Using the spin of an open shell in a 2-RDM bound: 5 electrons in 6 orbitals of the radical [CH2]BC with its B–C3 bond stretched to 3.20 Å

The radical C₂H₆B (SMILES [CH2]BC, with its heavy atoms numbered from the left), with its B–C3 bond stretched from 1.59 to 3.20 Å. Bond lengths in Å: C1–B 1.50; B–H6 1.18. We keep 5 electrons in 6 localized ROHF/cc-pVDZ orbitals of the doublet, and freeze the other 18. Filled in the mean field: 1 = σ(B–H6), 2 = σ(B–C3). Half filled: 3 = π(C1–B). Empty: 4 = π*(C1–B), 5 = σ*(B–C3), 6 = σ*(B–H6).

H = Σ h_pq E_pq + ½ Σ (pq|rs)(E_pq E_rs − δ_qr E_ps), where E_pq = a_p†a_q + b_p†b_q, and a and b annihilate up and down electrons. Our bounds are for this finite model, defined by these rounded integrals, with h_pq = h_qp, (pq|rs) = (qp|rs) = (rs|pq) and all others zero. Repulsion integrals under 15 were replaced by their mean field. All energies are in millihartree.
h11 = −1999, h22 = −1347, h33 = −1338, h44 = −1393, h55 = −1317, h66 = −1187, h12 = −8, h13 = 14, h15 = −13, h16 = −65, h23 = 17, h24 = 17, h25 = −214, h26 = −59, h34 = 171, h35 = 25, h36 = −39, h45 = 39, h46 = 8, h56 = −73
(11|11) = 639, (11|22) = 241, (11|33) = 263, (11|44) = 393, (11|55) = 305, (11|66) = 591, (22|22) = 380, (22|33) = 209, (22|44) = 264, (22|55) = 370, (22|66) = 250, (33|33) = 461, (33|44) = 354, (33|55) = 254, (33|66) = 273, (44|44) = 446, (44|55) = 332, (44|66) = 398, (55|55) = 407, (55|66) = 317, (66|66) = 593
(14|14) = 35, (15|15) = 19, (16|16) = 134, (23|23) = 16, (24|24) = 16, (25|25) = 135, (34|34) = 67, (35|35) = 17, (45|45) = 23, (46|46) = 29, (56|56) = 20
(11|12) = −15, (11|13) = −20, (11|15) = −22, (11|16) = −38, (11|25) = 98, (11|26) = 38, (11|34) = −61, (11|36) = 17, (22|15) = 18, (22|16) = 34, (22|23) = 27, (22|25) = −34, (22|34) = −25, (22|35) = −26, (22|45) = −15, (33|16) = 35, (33|23) = −45, (33|24) = −17, (33|25) = 53, (33|34) = 68, (33|35) = 43, (33|45) = 24, (33|56) = −28, (44|16) = 71, (44|23) = −24, (44|25) = 102, (44|34) = −38, (44|56) = −17, (55|15) = 15, (55|16) = 55, (55|25) = 15, (55|34) = −35, (55|35) = −20, (66|13) = −17, (66|15) = −17, (66|16) = −44, (66|25) = 101, (66|26) = 35, (66|34) = −59, (66|36) = 17
(12|16) = 18, (14|46) = 28, (16|25) = 25, (16|34) = −16, (23|25) = −28, (25|34) = −25, (25|35) = 18, (34|35) = 20

How cheaply can we narrow the window on the energy E of the lowest doublet, and how much comes from its spin alone? The variational 2-RDM (two-electron reduced density matrix) lower bound, or bootstrap, is a semidefinite program. Its unknowns are the one- and two-body moments (expectation values), and it minimizes ⟨H⟩ under conditions that the true state meets. The moments that it finds, the minimizer, need not be those of any state. They can be taken real, and averaged over spin rotations. For an open shell, averaging over rotations makes the program smaller but the bound weaker. We start with the sum rules ⟨N⟩ = 5, ⟨E_pq N⟩ = 5⟨E_pq⟩ and ⟨S²⟩ = ¾, and with ⟨O†O⟩ ≥ 0 for every O that removes two electrons (the P condition), adds two (Q) or moves one (G). Our plan from the start is to take the state with Sz = S in place of the average over rotations. In the first step we compare that with some cheap conditions, and then we set a target for the gap. At each later step we try further conditions, going on to larger ones, up to a limit, if none gains much. We shortlist them by their results, and from that list keep the cheapest that meets the target, or else the cheapest that gains at least three quarters as much as the best.

For orbital 1, say, α1 = a1†a1, β1 = b1†b1, α1′ = 1 − α1, n1 = E11, m1 = 2 − n1, q1 = n1 − 1, S1 is its spin, and z1, s1 and d1 project on zero, single and double occupation. A configuration lists the number of electrons in each orbital. The upper bound comes from a trial state, here the lowest doublet eigenvector, at −5187.326. Its main configurations, with their weights rounded down, are 221000 82.3%, 201020 10.2%, 211010 2.1%, 202010 2.1%, 021002 0.53%, 211100 0.52%. Numbers are computed in floating point unless they are called proved. Proved bounds are rounded outwards. Unproved energies and gains can be off by 1 in their last digit, as we round them so that they add up. Working uses the printed numbers, an expectation value given without working uses the unrounded moments, and a 0 may be a small number rounded.

Step 1. P, Q and G give −5194.429, which leaves a gap of 7.103. We show a few of the moments, rounded, in units of 10⁻⁴. We mostly pick ones that differ a lot from the trial state's, or that a test below depends on.
moment | meaning | trial state | minimizer
q3 | excess electrons in π(C1–B) | 166 | 575
z2 | σ(B–C3) empty | 1336 | 1347
m2n5 | holes in σ(B–C3) times electrons in σ*(B–C3) | 5001 | 5284
S3·S5 | spin correlation of π(C1–B) and σ*(B–C3) | −31 | −331
E43 | an electron from π(C1–B) to π*(C1–B) | −24 | −399
E52E35 | electrons from σ(B–C3) to σ*(B–C3) and from σ*(B–C3) to π(C1–B) | −3 | −297
E52E43 | electrons from σ(B–C3) to σ*(B–C3) and from π(C1–B) to π*(C1–B) | 536 | 1426
Against the trial state, the minimizer changes the terms of H that move no electrons by +19.06. Among the others, it saves most on moving an electron from π(C1–B) to π*(C1–B) (−5.67), then two electrons from σ(B–C3) and π(C1–B) to π*(C1–B) and σ*(B–C3) (−4.45), then an electron from π(C1–B) to σ*(B–C3) (−3.62).

In this step we search separately for inequalities that involve the total spin, and reserve up to two numbered tests for them, even if other kinds of test promise more. To find the other numbered tests, we scan thousands of simple inequalities and equations at the minimizer, and pick a few that it breaks, favouring short ones with a large estimated gain. For contrast, we sometimes add one that it meets.

(1) Let T = S2 + S6, the spin of σ(B–C3) and σ*(B–H6), and R = S − T. They must couple to spin ½, so T·S = ½(S² + T² − R²) is 0 if T² = 0, and otherwise has these ranges: T² = ¾, −¼ to ¾; T² = 2, −½ to 1. So T² − T·S ≥ 0.
⟨T·R⟩ = ⟨S1·S2 + S2·S3 + S2·S4 + S2·S5 + S1·S6 + S3·S6 + S4·S6 + S5·S6⟩ = 9 + (−54) + 25 + (−22) + (−2) + (−4) + 8 + (−1) = −41
With T·S = T² + T·R, ⟨T² − T·S⟩ = ⟨−T·R⟩ = 41, so it holds. The trial state gives 241.

(2) X = m2 − n5, or 2 less the electrons in σ(B–C3) and σ*(B–C3), takes integer values, so X² ≥ X.
⟨X⟩ = ⟨m2 − n5⟩ = 3733 − 2721 = 1012
⟨X²⟩ = ⟨m2 + n5 + 2 z2 + 2 d5 − 2 m2n5⟩ = 3733 + 2721 + 2(1347) + 2(1088) − 2(5284) = 756
⟨½X(X − 1)⟩ = ½(756) − ½(1012) = −128, which is impossible. The trial state gives 70. Mixing in 128/198 ≈ 65% of the trial state would repair it, so alone it can close at most that much of the gap.

Erdahl's T2 condition is ⟨O†O + OO†⟩ ≥ 0 for any sum O of products of a creator followed by two annihilators. The three-body terms cancel.
(3) This tests the amplitude for moving an electron from σ(B–C3) to σ*(B–C3) with the T2 operators u = b5†a3a5, v = b5†a2a5 and w = b2†a3a5, writing (u,v) for ⟨u†v + vu†⟩.
(u,u) = ⟨α3α5β5′ + α3′α5′β5⟩ = ⟨½ n5 − d5 + ⅔ S3·S5⟩ = ½(2721) − 1088 + ⅔(−331) ≈ 52
(v,v) = ⟨α2α5β5′ + α2′α5′β5⟩ = ⟨½ n5 − d5 + ⅔ S2·S5⟩ = ½(2721) − 1088 + ⅔(−22) ≈ 258
(w,w) = ⟨β2′α3α5 + β2α3′α5′⟩ = ⟨½ − ¼ m2 − ½ q3 − ¼ n5 + ¼ m2q3 + ¼ m2n5 + ¼ q3n5 + ⅓ S2·S3 + ⅓ S2·S5 + ⅓ S3·S5⟩ = 5000 − ¼(3733) − ½(575) − ¼(2721) + ¼(697) + ¼(5284) + ¼(181) + ⅓(−54) + ⅓(−22) + ⅓(−331) ≈ 4504
(u,v) = ⟨a3†a2α5 − a3†a2β5⟩ = ⟨−⅙ E32n5 − ⅓ E52E35⟩ = −⅙(145) − ⅓(−297) ≈ 75
(u,w) = ⟨b5†b2 − b5†b2α3 − b5†b2α5⟩ = ⟨⅙ E52 − ½ E52n5 − ⅓ E52q3 − ⅙ E32E53⟩ = ⅙(207) − ½(−274) − ⅓(26) − ⅙(−2765) ≈ 624
(v,w) = ⟨−a3†b5†b2a2⟩ = ⟨−½ E32E52⟩ = −½(1614) = −807
For O = 4u − 3v − w, (O,O) = 16(52) + 9(258) + 4504 − 24(75) − 8(624) + 6(−807) = −3976, which is impossible. The trial state gives 1312.

T1 is like T2, but for products of three annihilators. T2′ extends T2 by letting each of its two squares add its own single annihilators, on any of the same orbitals, to O. Braces limit O to some orbitals. Three sets in braces give the orbitals for each of O's three factors. Doublet or quartet limits O to that spin. We can ask that a few orbitals have a positive reduced density matrix, with only the electron numbers and spins that the other orbitals can complete. Its higher moments are new unknowns, shared with any other condition on those orbitals.
A condition's cost is its number of Lagrange multipliers: one for an equation or inequality, and r(r + 1)/2 for each spin block with r rows, which makes 2034 for P, Q and G. Its least eigenvalue is that of its matrix at the current minimizer, in the moments' units, with a row for each distinct product of operators. Its gain is the rise in the bound when we add it and solve again. A density matrix has a row for each allowed state. Higher moments are chosen to make the least eigenvalue as large as possible, even where kept conditions share them.
Instead of averaging over rotations, we can take the member |ψ⟩ of the multiplet with Sz = S. Its up and down moments are then separate unknowns, the sum rules say that N↑ − 3, N↓ − 2 and S₊ = Σ a_p†b_p annihilate it, and each block has one change in Sz instead of one spin.
To search for good orbitals for a type of condition, we estimate the gains of many choices, solve with up to three of the most promising, and list the best. Other candidates may just take the orbitals of a numbered test. In all we solve with 18 conditions, and list 10.
condition | cost | least eigenvalue | gain
(2) alone | 1 | – | 0.302
(1) for every choice of orbitals | 15 | – | 0.000
(2) for every choice of orbitals | 15 | – | 0.302
density matrix of {2,3,5} | 104 | −16 | 1.615
(3) for every choice of orbitals | 120 | – | 0.180
quartet T2 on {2,3,4}†{1,4,5,6}{2,4,5,6} | 465 | −63 | 0.488
T1 on {2,3,4,5,6} | 875 | −300 | 2.819
T2′ on {1,2,3,4,5,6}†{1}{1,4,5,6} | 1656 | −53 | 0.941
T2 on {2,3,4,5,6}†{4,5}{2,3,5} | 1865 | −190 | 1.119
P, Q and G for Sz = S | 5772 | – | 3.974
Taking Sz = S gains most in this table, but we put a low cap on the others' cost. Adding all of T1 instead would gain 4.851 at a cost of 2695. As planned, we take Sz = S from now on, and the gap falls to 3.129. We set a target of 0.4.

Step 2.
moment | meaning | trial state | minimizer
q3 | excess electrons in π(C1–B) | 166 | 354
s3 | π(C1–B) singly occupied | 9685 | 9473
α2 − β2 | spin density of σ(B–C3) | 31 | 278
α3 − β3 | spin density of π(C1–B) | 9371 | 8936
E43 | an electron from π(C1–B) to π*(C1–B) | −24 | −171

(4) In a doublet, the spins of π(C1–B) and σ*(B–C3) are correlated equally along every axis, since 3 S3z S5z − S3·S5 has spin 2, which can't couple ½ to ½.
⟨3 S3z S5z − S3·S5⟩ = ⟨½ α3α5 − ½ β3α5 − ½ α3β5 + a3†b5†b3a5 + ½ β3β5⟩ = ½(1379) − ½(494) − ½(1056) + 51 + ½(18) = −25.5, which is impossible.

(5) This tests the amplitude for moving an electron from σ(B–C3) to π(C1–B) with the T1 operators u = a3b3a4, v = b2a3a4 and w = a2b3a4.
(u,u) = ⟨α3β3α4 + α3′β3′α4′⟩ = ⟨1 − α3 − β3 − α4 + α3β3 + α3α4 + β3α4⟩ = 34
(v,v) = ⟨β2α3α4 + β2′α3′α4′⟩ = ⟨β2′ − β2′α3 − β2′α4 + α3α4⟩ = 201
(w,w) = ⟨α2β3α4 + α2′β3′α4′⟩ = ⟨α2′ − α2′β3 − α2′α4 + β3α4⟩ = 1167
(u,v) = ⟨b3†b2 − b3†b2α3 − b3†b2α4⟩ = −103
(u,w) = ⟨−a3†a2 + a3†a2β3 + a3†a2α4⟩ = 237
(v,w) = ⟨−a2†b3†b2a3⟩ = −184
For O = 6u + 2v − w, (O,O) = 36(34) + 4(201) + 1167 + 24(−103) − 12(237) − 4(−184) = −1385, which is impossible. The trial state gives 222.

Spin-resolved P, Q and G count only the part of O|ψ⟩ whose spin equals its Sz = M ≥ 0. With O′ = [S₊, O] and O″ = [S₊, O′], its squared norm is ⟨O†O⟩ − ⟨O′†O′⟩/(2M + 2) + ⟨O″†O″⟩/(2(2M + 2)(2M + 3)). The quadrupole sum rules say that all two-body operators of spin 2 have zero expectation in a doublet.
We solve with 15 conditions, and list 11.
condition | cost | least eigenvalue | gain
(5) alone | 1 | – | 0.160
(5) for every choice of orbitals | 120 | – | 0.160
quadrupole sum rules | 120 | – | 0.438
T2′ on {5,6} | 216 | −11 | 0.011
T1 on {2,3,4,5} | 620 | −53 | 0.538
spin-resolved Q | 786 | −19 | 0.089
spin-resolved P | 786 | −16 | 0.088
density matrices of {1,2,5}, {1,2,6}, {1,5,6} and {2,3,5} | 872 | – | 0.927
T2 on {1,2,3}†{1}{2,3,5,6} | 1488 | −33 | 0.305
T1 on {1,5}{2,3,6}{1,2,5,6} | 1496 | −37 | 0.700
spin-resolved G | 3294 | −40 | 0.387
We keep the density matrices of {1,2,5}, {1,2,6}, {1,5,6} and {2,3,5}, and the gap falls to 2.202.

Step 3.
moment | meaning | trial state | minimizer
q3 | excess electrons in π(C1–B) | 166 | 292
s3 | π(C1–B) singly occupied | 9685 | 9544
α2 − β2 | spin density of σ(B–C3) | 31 | 174
α3 − β3 | spin density of π(C1–B) | 9371 | 9103
E43 | an electron from π(C1–B) to π*(C1–B) | −24 | −117

(6) In a doublet, the spins of σ(B–C3) and π(C1–B) are correlated equally along every axis, since S2·S3 − 3 S2z S3z has spin 2, which can't couple ½ to ½.
⟨S2·S3 − 3 S2z S3z⟩ = ⟨½ α2′α3 − ½ β2′α3 − ½ α2′β3 − a2†b3†b2a3 + ½ β2′β3⟩ = ½(1490) − ½(1462) − ½(309) − 160 + ½(584) = −8.5, which is impossible.

We solve with 18 conditions, and list 12.
condition | cost | least eigenvalue | gain
quadrupole sum rules | 120 | – | 0.241
T2′ on {1,2} | 216 | 8.2 | 0.000
density matrix of {1,4,6} | 218 | – | 0.289
T2 on {2,3}†{1}{2,5,6} | 384 | −16 | 0.041
T1 on {1,4,5,6} | 620 | −13 | 0.314
spin-resolved P | 786 | −11 | 0.033
spin-resolved Q | 786 | −8.9 | 0.035
density matrices of {1,2,3}, {1,3,5}, {1,4,6} and {3,4,5} | 872 | – | 0.439
T1 on {2,4}{2,3,5}{2,3,4,6} | 1422 | −30 | 0.404
T1 on {1,2,3,4,6} | 2660 | −27 | 0.581
spin-resolved G | 3294 | −38 | 0.287
T2′ on {1,4,6}†{1,3}{1,3,4,6} | 3780 | −11 | 0.035
We keep the density matrices of {1,2,3}, {1,3,5}, {1,4,6} and {3,4,5}, and the gap falls to 1.763.

Step 4.
moment | meaning | trial state | minimizer
s3 | π(C1–B) singly occupied | 9685 | 9580
α2 − β2 | spin density of σ(B–C3) | 31 | 125
α3 − β3 | spin density of π(C1–B) | 9371 | 9177
E32 | an electron from σ(B–C3) to π(C1–B) | −103 | −228
E43 | an electron from π(C1–B) to π*(C1–B) | −24 | −78
Against the trial state, the minimizer changes the terms of H that move no electrons by +6.20. Among the others, it saves most on moving an electron from π(C1–B) to π*(C1–B) (−1.36), then an electron from σ(B–C3) to σ*(B–C3) (−1.12), then an electron from σ*(B–C3) to σ*(B–H6) (−0.95).

(7) This tests the amplitude for moving an electron from σ(B–C3) to π(C1–B) with the T1 operators u = a3b3a4, v = b2a3a4, w = a2a3b3 and x = a2b3a4.
(u,u) = ⟨α3β3α4 + α3′β3′α4′⟩ = ⟨1 − α3 − β3 − α4 + α3β3 + α3α4 + β3α4⟩ = 56
(v,v) = ⟨β2α3α4 + β2′α3′α4′⟩ = ⟨β2′ − β2′α3 − β2′α4 + α3α4⟩ = 170
(w,w) = ⟨α2α3β3 + α2′α3′β3′⟩ = ⟨α2′ − α2′α3 − α2′β3 + α3β3⟩ = 82
(x,x) = ⟨α2β3α4 + α2′β3′α4′⟩ = ⟨α2′ − α2′β3 − α2′α4 + β3α4⟩ = 1205
(u,v) = ⟨b3†b2 − b3†b2α3 − b3†b2α4⟩ = −93
(u,w) = ⟨−a4†a2 + a4†a2α3 + a4†a2β3⟩ = 54
(u,x) = ⟨−a3†a2 + a3†a2β3 + a3†a2α4⟩ = 225
(v,w) = ⟨−a4†b2†b3a2⟩ = −62
(v,x) = ⟨−a2†b3†b2a3⟩ = −155
(w,x) = ⟨a4†a3α2′ − a4†a3β3⟩ = 133
For O = 7u + 2v − w − x, (O,O) = 49(56) + 4(170) + 82 + 1205 + 28(−93) − 14(54) − 14(225) − 4(−62) − 4(−155) + 2(133) = −665, which is impossible. The trial state gives 215.

We solve with 17 conditions, and list 12. From a long list like this one we also drop some at random, but never the best of all.
condition | cost | least eigenvalue | gain
T1 on {3}{2,3}{3,4} | 32 | −13 | 0.059
(7) for every choice of orbitals | 120 | – | 0.054
quadrupole sum rules | 120 | – | 0.145
density matrices of all pairs | 390 | – | 0.000
spin-resolved Q | 786 | −7.3 | 0.031
spin-resolved P | 786 | −7.5 | 0.034
T2′ on {3,4,6} | 1896 | −0.63 | 0.000
T1 on {1,2,3,4,6} | 2660 | −20 | 0.236
T1 on {2,3,4,5,6} | 2660 | −29 | 0.397
spin-resolved G | 3294 | −32 | 0.190
all of T1 | 8610 | −34 | 1.052
T2′ on {1,2,4,5,6}†{2,3}{3,4,5} | 9206 | −29 | 0.258
We keep all of T1, and the gap falls to 0.711.

Step 5. The unit is now 10⁻⁵.
moment | meaning | trial state | minimizer
s3 | π(C1–B) singly occupied | 96853 | 96503
α2 − β2 | spin density of σ(B–C3) | 313 | 628
α3 − β3 | spin density of π(C1–B) | 93708 | 93078
S3·S4 | spin correlation of π(C1–B) and π*(C1–B) | −1 | −66
E43 | an electron from π(C1–B) to π*(C1–B) | −241 | −538

(8) In a doublet, the spins of π(C1–B) and π*(C1–B) are correlated equally along every axis, since 3 S3z S4z − S3·S4 has spin 2, which can't couple ½ to ½.
⟨3 S3z S4z − S3·S4⟩ = ⟨½ α3α4 − ½ β3α4 − ½ α3β4 + a3†b4†b3a4 + ½ β3β4⟩ = ½(673) − ½(667) − ½(137) + 38 + ½(18) = −18.5, which is impossible.

We solve with 11 conditions, and list 10.
condition | cost | least eigenvalue | gain
quadrupole sum rules | 120 | – | 0.050
density matrices of all pairs | 390 | – | 0.000
spin-resolved Q | 786 | 9.1 | 0.000
spin-resolved P | 786 | −22 | 0.011
density matrices of {1,2,4}, {1,3,4}, {1,3,6} and {1,4,5} | 872 | – | 0.001
T2′ on {1,2,3} | 1896 | 31 | 0.000
spin-resolved G | 3294 | −42 | 0.042
T2 on {1,2,3,4,5}†{2,4,5}{1,2,3,5} | 23240 | −48 | 0.031
T2′ on {1,2,3,5,6} | 36960 | −80 | 0.208
T2 on {1,2,5,6}†{1,2,3,4,5,6}{1,2,3,4,5,6} | 45480 | −50 | 0.163
We keep T2′ on {1,2,3,5,6}, and the gap falls to 0.503.

Step 6. The unit is now 10⁻⁴.
moment | meaning | trial state | minimizer
q3 | excess electrons in π(C1–B) | 166 | 189
s3 | π(C1–B) singly occupied | 9685 | 9658
α2 − β2 | spin density of σ(B–C3) | 31 | 62
α3 − β3 | spin density of π(C1–B) | 9371 | 9317
E43 | an electron from π(C1–B) to π*(C1–B) | −24 | −46

condition | cost | least eigenvalue | gain
quadrupole sum rules | 120 | – | 0.046
density matrices of all pairs | 390 | – | 0.000
spin-resolved P | 786 | −1.8 | 0.006
spin-resolved Q | 786 | 0.07 | 0.000
spin-resolved G | 3294 | −2.8 | 0.035
T2′ on {1,2,3,4,5} | 36960 | −6.5 | 0.098
T2 on {1,2,5,6}†{1,2,3,4,5,6}{1,2,3,4,5,6} | 45480 | −2.0 | 0.025
T2 on {2,3,4,5,6}†{2,3,4,5}{1,2,3,4,5,6} | 58100 | −6.7 | 0.137
The last addition has cut the gain of T2 on {1,2,5,6}†{1,2,3,4,5,6}{1,2,3,4,5,6} from 0.163 to 0.025. We keep T2 on {2,3,4,5,6}†{2,3,4,5}{1,2,3,4,5,6}, and the gap falls to 0.366.

That meets the target. All three spin-resolved conditions and the quadrupole sum rules, in place of our additions, would leave 2.261. Leaving out each addition in turn would lose 0.001, 0.004, 0.318, 0.107 and 0.137. So the density matrices of {1,2,5}, {1,2,6}, {1,5,6} and {2,3,5}, the costliest that the target can spare, could now be dropped, which would save 872 and leave a gap of 0.367. For comparison, P, Q and G for Sz = S would leave 0.772 with all of T1 at a cost of 8610, or 0.058 with all of T2′ at a cost of 109632.

For the conditions that we kept, the Lagrange multipliers write H as a constant plus terms with nonnegative expectation values (a sum-of-squares certificate, too long to print). Rounding them and the trial state, checking in exact arithmetic and rounding the result outwards proves −5187.693 ≤ E ≤ −5187.326.
Evaluating the certificate in the trial state shows where the remaining gap is, rounded so as to add up: 0.028 in P, 0.004 in Q, 0.085 in G, 0.001 in the density matrices of {1,2,5}, {1,2,6}, {1,5,6} and {2,3,5}, 0.004 in the density matrices of {1,2,3}, {1,3,5}, {1,4,6} and {3,4,5}, 0.090 in all of T1, 0.078 in T2′ on {1,2,3,5,6} and 0.076 in T2 on {2,3,4,5,6}†{2,3,4,5}{1,2,3,4,5,6}.